Lehmann's bounds on two ¹Σg⁺ levels of two electrons on three charges 3/4 (line, R = 4 bohr)

Two electrons move in the continuum around fixed point charges: X(1), X(2) and X(3) lie on a line in that order, with spacing R, where R = 4. In atomic units Ĥ = h₁ + h₂ + 1/r₁₂, with h = −∇²/2 − (3/4)/r_X(1) − (3/4)/r_X(2) − (3/4)/r_X(3). Energies omit the Coulomb energy among the centres, 2·(9/16)/4 + (9/16)/8 = 0.3515625. The point group is D∞h, of whose rotations about the z axis only multiples of 45° are used to sort the states. In the sector ¹Σg⁺ (totally symmetric), the levels are E₀ ≤ E₁ ≤ …, with each multiplet counted once. Enclose the lowest few together.

Energy bounds are rounded outwards (lower ones and ρ down, upper ones up), and certified gaps are rounded up. The height above E₀ and its percentage come from the printed bounds.

The states of h below −0.116 are counted by the eigenvalues above 1 of its Birman–Schwinger kernel. Expanding that in 1518 Sturmians, with a bound on the rest, shows that eigenvalue number 32 is at most 0.979, so there are only 31: 6×σg + 5×σu + 4×πu + 2×πg + 2×δg + δu + φu. Gaussian orbitals |i⟩ approximate those, and πg + πu + σg + σu more allow for correlation. Bounds on their residuals prove h ≥ Σ eᵢ|i⟩⟨i| − 0.116(1 − P), where P projects on all 37. These are the main ones used below, with their radius about the centre of charge, their mean inverse distance from each kind of centre (which shows where they sit) and their e:

orbital | √⟨r²⟩ | ⟨1/r_X(1)⟩ | ⟨1/r_X(2)⟩ | e
1σg | 2.61 | 0.30 | 0.67 | −0.6735
1σu | 4.20 | 0.45 | 0.27 | −0.5634
2σg | 4.21 | 0.43 | 0.42 | −0.4888
3σg | 5.9 | 0.18 | 0.24 | −0.2788
4σg | 8.5 | 0.17 | 0.18 | −0.2077
5σg | 11 | 0.11 | 0.13 | −0.1560

Without repulsion a configuration has its bare energy, the sum of its e. A state with an electron outside P is only known to lie above −0.6735 − 0.116 = −0.7895, a ceiling on every bound from these orbitals. Bazley's projection restores part of the repulsion: by Cauchy–Schwarz, 1/r₁₂ is at least the operator that is (Q r₁₂ Q)⁻¹ on a set Q of configurations and 0 elsewhere, so that replacement lowers every level.

Alone in Q, a configuration is lifted by 1/⟨r₁₂⟩, which is less than its true ⟨1/r₁₂⟩, while the others stay at their bare energies. The lowest few are:

sector | configuration | bare | ⟨r₁₂⟩ | bare + 1/⟨r₁₂⟩ | ⟨1/r₁₂⟩
¹Σg⁺ | (1σg)² | −0.6735 − 0.6735 = −1.3470 | 3.304 | −1.04 | 0.416
¹Σg⁺ | 1σg 2σg | −0.6735 − 0.4888 = −1.1623 | 4.238 | −0.93 | 0.383
¹Σg⁺ | (1σu)² | −0.5634 − 0.5634 = −1.1268 | 5.170 | −0.93 | 0.320
¹Σg⁺ | (2σg)² | −0.4888 − 0.4888 = −0.9776 | 5.180 | −0.78 | 0.311
¹Σg⁺ | 1σg 3σg | −0.6735 − 0.2788 = −0.9523 | 6.034 | −0.79 | 0.216
¹Σg⁺ | 1σg 4σg | −0.6735 − 0.2077 = −0.8812 | 8.328 | −0.76 | 0.166
¹Σg⁺ | 1σg 5σg | −0.6735 − 0.1560 = −0.8295 | 10.55 | −0.73 | 0.122

That projection supplies a ρ ≤ Eₙ. Take the lowest n Ritz functions ψ of K correlated Gaussians, with upper bounds λ and residuals r = (Ĥ − λ)ψ. If their matrix of (Ĥ − x)(Ĥ − ρ) has k negative eigenvalues, then at least k levels lie between x and ρ, so Eₙ₋ₖ > x. That is Lehmann's bound. Even with half its kinetic energy, h is certified to stay above −1.01. So with T the electrons' kinetic energy and any s > 0, Ĥ + c ≥ (T + s)/2 for c = 2.02 + s/2. Dividing the product by Ĥ + c gives a weighted bound, in which (ρ + c)μ takes the place of ‖r‖² when x is near λ, for a certified μ ≥ 2⟨r|(T + s)⁻¹|r⟩. For comparison, "one by one" estimates the gap from applying that to single functions from the top down, each taking as its ρ the better of the result for the level above and Bazley's bound on it.

¹Σg⁺ has 7·8/2 (σg⊗σg) + 6·7/2 (σu⊗σu) + 5·6/2 (πu⊗πu) + 3·4/2 (πg⊗πg) + 2·3/2 (δg⊗δg) + 1·2/2 (δu⊗δu) + 1·2/2 (φu⊗φu) = 75 configurations. With Q made from the lowest orbitals:

orbitals | size of Q | E₀ ≥ | E₁ ≥ | E₂ ≥
1 | 1 | −1.1623 | −1.1268 | −1.0444
2 | 2 | −1.1623 | −1.0519 | −0.9776
3 | 4 | −1.0685 | −0.9523 | −0.9328
5 | 5 | −1.0676 | −0.9523 | −0.9321
8 | 9 | −1.0667 | −0.9321 | −0.8812
12 | 15 | −1.0667 | −0.9290 | −0.8812
18 | 29 | −1.0662 | −0.9284 | −0.8133
31 | 54 | −1.0660 | −0.9274 | −0.8127
35 | 62 | −1.0652 | −0.9260 | −0.8120
37 | 75 | −1.0649 | −0.9245 | −0.8103

Take n = 2, ρ = −0.811, s = 0.5 and c = 2.27. In brackets is each Ritz value's gap to its weighted lower bound, with both rounded outwards:

K | λ₀ | λ₁ | seconds
8 | −1.052 (0.140) | −0.908 (0.190) | 0.5
16 | −1.0595 (0.0302) | −0.9160 (0.0701) | 0.9
32 | −1.0613 (0.0051) | −0.9186 (0.0127) | 1.9
64 | −1.06170 (0.00057) | −0.9189 (0.0019) | 5.2
128 | −1.061735 (0.000048) | −0.91900 (0.00017) | 21
256 | −1.0617382 (0.0000049) | −0.919008 (0.000018) | 79

At K = 256, the certified gaps compare with the estimates from the matrix's diagonal alone:

level | ‖r‖²/(ρ − λ) | unweighted gap | μ(ρ + c)/(ρ − λ) | weighted gap | one by one
E₀ | 0.00294/0.2507382 ≈ 0.012 | 0.012 | 8.12×10⁻⁷·1.459/0.2507382 ≈ 4.7×10⁻⁶ | 0.0000049 | 7.7×10⁻⁶
E₁ | 0.00331/0.108008 ≈ 0.031 | 0.031 | 1.26×10⁻⁶·1.459/0.108008 ≈ 1.7×10⁻⁵ | 0.000018 | 1.7×10⁻⁵

level | leading configurations (uncertified) | best enclosure | height above E₀
E₀ | (1σg)² 57%, 1σg 2σg 23% | [−1.0617431, −1.0617382] | —
E₁ | (1σu)² 39%, (1σg)² 24% | [−0.919026, −0.919008] | [0.1427122, 0.1427351] (±0.0080%)